The lowest energy per electron in the attractive Hubbard model on a two-dimensional net with triangles, four-rings and four sites per cell

Spin-½ electrons move on an infinite two-dimensional lattice with sites A, B, C and D in each cell. Each cell's bonds, with the far end's cell offset in brackets, are of five types:
  α: A–B, B–D
  β: A–D
  γ: B–B(0,1)
  δ: B–C(0,1), B–C(1,1)
  ζ: C–C(0,1)
Coordination numbers are 2 for A and D, 6 for B, and 4 for C.

  H = −Σ_bonds t T_ij + Σ_sites U d_i,

with T_ij = Σ_σ (c†_iσ c_jσ + h.c.), n_i = n_i↑ + n_i↓ and d_i = n_i↑ n_i↓. Here t = 1 and U = −3. What is the least x = x_c for which H + xN ≥ 0 at every electron number N? Then −x_c is the infimum of the energy per electron.

Bounds are rounded outwards (lower ones down, upper ones up), and Lanczos's values of Δ up. Percentages come from the printed bounds.

A lower bound on x_c. A pair of energy Δ shows that x_c ≥ −Δ/2. At wave vector k the one-electron levels solve ε⁴ + (4 cos k₂)ε³ − (3 + 2 cos k₁ − 2 cos 2k₂)ε² + (2 − 8 cos k₂)ε + 2 cos k₁ + 4 cos k₂ − 2 cos 2k₂ = 0. Apply c†_A↑ c†_A↓ + 4 c†_B↑ c†_B↓ + 3 c†_C↑ c†_C↓ + c†_D↑ c†_D↓, summed over the cells R with phase exp(ik·R) at k = (0, 0), to the empty lattice. Lanczos's recursion from this state has the diagonal elements −3, −5/14, ≈0.16093, ≈−0.48913, ≈0.39080 and squared couplings 56/3, 37729/1764, ≈18.706, ≈17.518. Numbers marked ≈ are rounded from exact fractions, which the later steps use. Two vectors give Δ = −47/28 − √(1369/784 + 56/3) ≤ −6.1966, and further ones −7.4121, −7.9481 and −8.1908.
A larger basis has every configuration, up to translation, that H reaches in a few steps from a pair within one site. With 114 of them, the lowest Δ is about −8.002 at k = (0, 0), −7.211 at (0, π/2), −6.201 at (0, π), −6.519 at (2π/3, 2π/3), −7.499 at (π, 0), −6.805 at (π, π/2) and −6.025 at (π, π). At k = (0, 0) the proved bounds are:
steps | configurations | x_c is at least
1 | 18 | 3.1455
2 | 50 | 3.7301
3 | 114 | 4.0011
4 | 210 | 4.1278
6 | 498 | 4.2374
7 | 690 | 4.2627
One electron at k = (0, 0) has energy at most −4.3234, so x_c ≥ 4.3234, which is better.

An upper bound. Spread the terms of one cell of H + xN over equivalent places in a cluster operator h, or in several (I, II, …). The whole is then a positive sum of symmetric copies of these, so if the empty state is lowest in each, it is an exact ground state. The table has the least x for which this was proved, with each type of term's total shared equally and with the shares optimized. In equal sharing, each of several clusters counts once for every symmetric copy that it has per cell. The equivalent sites are A ~ D. Sites are named by position, so B10 is site B of cell (1,0).
row | sites | bonds | equal weights | optimized | excess over 4.3234 | seconds
(a) | A00 B00 D00; B00 C00 C01; A00 B00 B01 | 2α 1β; 1δ 1ζ; 1α 1γ | 6.202 | 4.933 | 14% | 0.1
(b) | A00 B00 D00 B01; B00 B01 C01 C02 | 2α 1β 1γ; 1γ 2δ 1ζ | 5.288 | 4.774 | 10% | <0.1
(c) | A00 B00 D00 C01; B00 B01 C01 C02 | 2α 1β 1δ; 1γ 2δ 1ζ | 5.457 | 4.774 | 10% | <0.1
(d) | A00 B00 D00 B01 C01; A00 B00 C00 D00 C01 | 2α 1β 1γ 1δ; 2α 1β 1δ 1ζ | 5.262 | 4.842 | 12% | 0.2
(e) | A00 B00 D00 B01 C01 C02 | 2α 1β 1γ 2δ 1ζ | 4.794 | 4.750 | 9.9% | 0.2
(f) | A00 B00 D00 A01 B01 C01 C02 | 3α 1β 1γ 2δ 1ζ | 4.763 | 4.744 | 9.7% | 0.5
(g) | A00 B00 D00 B01 C01 C02 C11 | 2α 1β 1γ 3δ 1ζ | 5.034 | 4.692 | 8.5% | 0.6
(h) | A00 B00 D00 A01 B01 C01 D01 C02 | 4α 2β 1γ 2δ 1ζ | 4.737 | 4.737 | 9.6% | 2

Row (a), with sites numbered from 1 as listed, has bonds α 12 23, β 13 in I, δ 13, ζ 23 in II and α 12, γ 23 in III. At x = 4.94, take
  h on I = −0.095(T_12 + T_23)/2 − T_13 − 0.532(d_1 + d_3)/2 + 0.003 d_2 + 2.403(n_1 + n_3)/2 + 0.023 n_2.
  h on II = −2 T_13 − T_23 − 1.584 d_1 + 0.294 d_2 − 3.294 d_3 + 2.047 n_1 + 0.64 n_2 + 4.3 n_3.
  h on III = −1.905 T_12 − T_23 − 5.468 d_1 − 2.033 d_2 + 0.614 d_3 + 7.477 n_1 + 2.322 n_2 + 0.548 n_3.
With 1, 2, … electrons the lowest levels are all positive: about 0.0005, 0.001, 0.20, 0.31, 2.39, 4.32 on I; 0.15, 0.007, 0.83, 1.74, 6.35, 9.39 on II; 0.003, 0.005, 1.62, 3.30, 10.42, 13.81 on III. So x_c ≤ 4.94. The table's 4.933 has a separate certificate, not shown, with less rounded coefficients.

Row (b) has bonds α 12 23, β 13, γ 24 in I and γ 12, δ 13 24, ζ 34 in II. At x = 4.78, take
  h on I = −2(T_12 + T_23)/2 − T_13 − 6(d_1 + d_3)/2 + 0.046 d_2 + 9.56(n_1 + n_3)/2 + 0.532 n_2 + 0.001 n_4.
  h on II = −T_12 − 2(T_13 + T_24)/2 − T_34 − 3.046(d_1 + d_2)/2 − 3(d_3 + d_4)/2 + 4.247(n_1 + n_2)/2 + 4.78(n_3 + n_4)/2.
The levels are all positive: about 0.001, 0.002, 0.005, 0.007, 4.00, 6.59, 11.45, 14.23 on I; 0.25, 0.005, 1.85, 2.91, 4.85, 6.01, 9.25, 12.01 on II. So x_c ≤ 4.78. The table's 4.774 has a separate certificate.

Row (e) has bonds α 12 23, β 13, γ 24, δ 25 46, ζ 56. At x = 4.75, take
  h = −2(T_12 + T_23)/2 − T_13 − T_24 − 2.309 T_25 + 0.309 T_46 − T_56 − 6(d_1 + d_3)/2 − 2.982 d_2 − 0.018 d_4 − 3.152 d_5 + 0.152 d_6 + 9.5(n_1 + n_3)/2 + 4.182 n_2 + 0.568 n_4 + 4.343 n_5 + 0.407 n_6.
The levels are all positive: about 0.006, 0.0009, 0.001, 0.06, 1.69, 3.12, 6.54, 8.80, 13.49, 16.40, 21.92, 26.00. So x_c ≤ 4.75.

Row (g) is best, and equal weights reach only 4.737. Result: 4.3234 ≤ x_c ≤ 4.692. So no larger complex can lie more than 0.3686 per electron below the best of the trial states. The upper bound comes from row (g), by a separate certificate that is not shown.